Blume–Capel model on the kagome lattice, with J₁, J₃ and D

The infinite kagome lattice consists of the integer points (x, y) with x and y not both even, with metric R² = x² + xy + y². Each site has a spin S = 0 or ±1, and H = Σ J SᵢSⱼ + Σ D Sᵢ², counting each pair once, with couplings labelled by symmetry class.

class | R² | example | pairs per site
1 | 1 | (1,0) to (0,1) | 2
3 | 4 | (0,1) to (2,1), a site at its midpoint | 2

Bound the ground-state energy per site, E₀, for (J₁, J₃, D) = (3, −1, 3), (3, 1, 1), (3, 1, 4), (3, 1, −1) and (2, −1, 1).

With spatial averages Q = ⟨S²⟩ and C = ⟨SᵢSⱼ⟩, the energy per site is E = 2J₁C₁ + 2J₃C₃ + DQ. An inequality that holds in every state of a small cluster can be averaged over all the cluster's symmetry images. That makes it a linear constraint on these moments in any configuration, periodic or not. Below, a, b, c, … are the values on a cluster's sites, in order, and brackets give the classes of their pairs. Each step adds a constraint that the last optimum violates, and minimizes E again. The steps were picked from a wider search, with the final certificate known.

For (3, −1, 3), E = 3Q + 6C₁ − 2C₃. Term by term, E ≥ −8 at the moments (Q, C₁, C₃) = (0, −1, 1).
On the pair a (0,1), b (2,1) [in class 3], the integer N = a−b has ⟨N⟩ = 0 and ⟨N²⟩ = 2Q − 2C₃, so N(N−1) ≥ 0 gives L₁ = Q − C₃ ≥ 0. It was −1 at the last optimum; now linear programming gives E ≥ −6 at (0, −1, 0).
On (1,0), (0,1) [in class 1], a² + b² + 2ab ≥ 0 in all 3² states, so L₂ = Q + C₁ ≥ 0. It was −1; now E ≥ −5 at (1, −1, 1).
On the equilateral triangle a (1,0), b (0,1), c (1,1) [all pairs in class 1], ab + ac + bc ≥ −1 in all 3³ states, so L₃ = 1 + 3C₁ ≥ 0. It was −2; now E ≥ −5/3 at (1/3, −1/3, 1/3).
On the sites of L₃, a² + b² + c² + 2ab + 2ac + 2bc ≥ 0 in all 3³ states, so L₄ = Q + 2C₁ ≥ 0. It was −1/3; now E ≥ −4/3 at (2/3, −1/3, 2/3).
The certificate is E + 4/3 = 2L₁ + (4/3)L₃ + L₄, in which no term is negative. From above, a search of periodic cells suggests S = −1 at (1,0); S = +1 at (0,1); otherwise S = 0, with periods (2,0), (0,2) (3-site cell). Per cell SᵢSⱼ sums to −2 over 6 and 4 over 6 pairs, which matches the optimum, so E₀ = −4/3.
Relative to the ordering energy (a uniformly random configuration’s energy minus this one’s), 2 + 4/3 = 10/3, the gap went 200%, 140%, 110%, 10%, 0, and dropping one constraint reopens it to 20% (L₁), 20% (L₃) or 10% (L₄). For general couplings the multipliers are −2J₃ on L₁, (2J₁ − 4J₃ − 2D)/3 on L₃ and 2J₃ + D on L₄. Varying D alone, the proof holds for 2 ≤ D ≤ 5. Below 2 the structure is beaten by S = −1 where x + y ≡ 0 mod 2; otherwise S = +1 (3-site cell), with moments (1, −1/3, 1). Above 5 it is beaten by S = 0 everywhere, with moments (0, 0, 0).

For (3, 1, 1), E = Q + 6C₁ + 2C₃. With L₁ to L₄, E ≥ −10/3 at (2/3, −1/3, −1).
On the sites of L₁, a² + b² + 2ab ≥ 0 in all 3² states, so L₅ = Q + C₃ ≥ 0. It was −1/3; now E ≥ −3 at (1, −1/3, −1).
On (0,1), (1,1), (2,1) [ab, bc in class 1; ac in 3], ab + ac + bc ≥ −1 in all 3³ states, so L₆ = 1 + 2C₁ + C₃ ≥ 0. It was −2/3; now E ≥ −2 at (1/2, −1/4, −1/2).
The certificate is E + 2 = L₄ + 2L₆. Take S = −1 where x − y ≡ 0 mod 3; S = +1 for 2; otherwise S = 0 (9-site √3×√3 cell). Per cell SᵢSⱼ sums to −6 over 18 and −6 over 18 pairs, and the moments are (2/3, −1/3, −1/3), so E₀ = −2.
Relative to the ordering energy, 2/3 + 2 = 8/3, the gap went 50%, 38%, 0, and dropping one constraint reopens it to 13% (L₄) or 38% (L₆). The simpler choice of S = −1 where 2x + y ≡ 0, 1 mod 4; otherwise S = +1 (6-site cell) has moments (1, −1/3, −1/3), so the certificate's nonzero term is L₄ = 1/3, and it lies 1/3 above the lower bound.

For (3, 1, 4), E = 4Q + 6C₁ + 2C₃. With L₁ to L₆, E ≥ −1/2 at (1/2, −1/4, −1/2).
On the sites of L₆, a² + c² + ab + 2ac + bc ≥ 0 in all 3³ states, so L₇ = Q + C₁ + C₃ ≥ 0. It was −1/4; now E ≥ 0 at (0, 0, 0).
The certificate is E = 2L₄ + 2L₇. Take S = 0 everywhere. Per cell SᵢSⱼ sums to 0 over 6 and 0 over 6 pairs, which matches the optimum, so E₀ = 0.
Relative to the ordering energy, 8/3, the gap went 19%, 0, and dropping one constraint reopens it to 25% (L₄) or 19% (L₇). For general couplings the multipliers are D − 2J₃ on L₄, 2D − 2J₁ − 2J₃ on L₅ and 2J₁ + 4J₃ − 2D on L₇. Varying J₃ alone, the proof holds for 1/2 ≤ J₃ ≤ 1. Above 1 the structure is beaten by S = −1 where x − y ≡ 0 mod 3; S = +1 for 2; otherwise S = 0 (9-site √3×√3 cell), with moments (2/3, −1/3, −1/3).

For (3, 1, −1), E = −Q + 6C₁ + 2C₃. With L₁ to L₇, E ≥ −11/3 at (1, −1/3, −1/3).
The certificate is E + 11/3 = (2/3)L₃ + 2L₆ + (1 − Q). Take S = −1 where 2x + y ≡ 0, 1 mod 4; otherwise S = +1 (6-site cell). Per cell SᵢSⱼ sums to −4 over 12 and −4 over 12 pairs, which matches the optimum, so E₀ = −11/3.
Relative to the ordering energy, −2/3 + 11/3 = 3, dropping one constraint reopens the gap to 11% (L₃) or 22% (L₆). As C₃ = −1/3 − (2/3)L₃ + L₆, any configuration within ε of E₀ has −1/3 − ε ≤ C₃ ≤ −1/3 + (1/2)ε.

For (2, −1, 1), E = Q + 4C₁ − 2C₃. With L₁ to L₇, E ≥ −7/3 at (1, −1/3, 1).
The certificate is E + 7/3 = L₁ + (4/3)L₃ + (1 − C₃). Take S = −1 where x + y ≡ 0 mod 2; otherwise S = +1 (3-site cell). Per cell SᵢSⱼ sums to −2 over 6 and 6 over 6 pairs, which matches the optimum, so E₀ = −7/3.
Relative to the ordering energy, 2/3 + 7/3 = 3, dropping one constraint reopens the gap to 11% (L₁) or 22% (L₃). As Q = 1 + L₁ − (1 − C₃), and Q ≤ 1 always, any configuration within ε of E₀ has 1 − ε ≤ Q ≤ 1.

The searches whose results were kept took 0.2 s.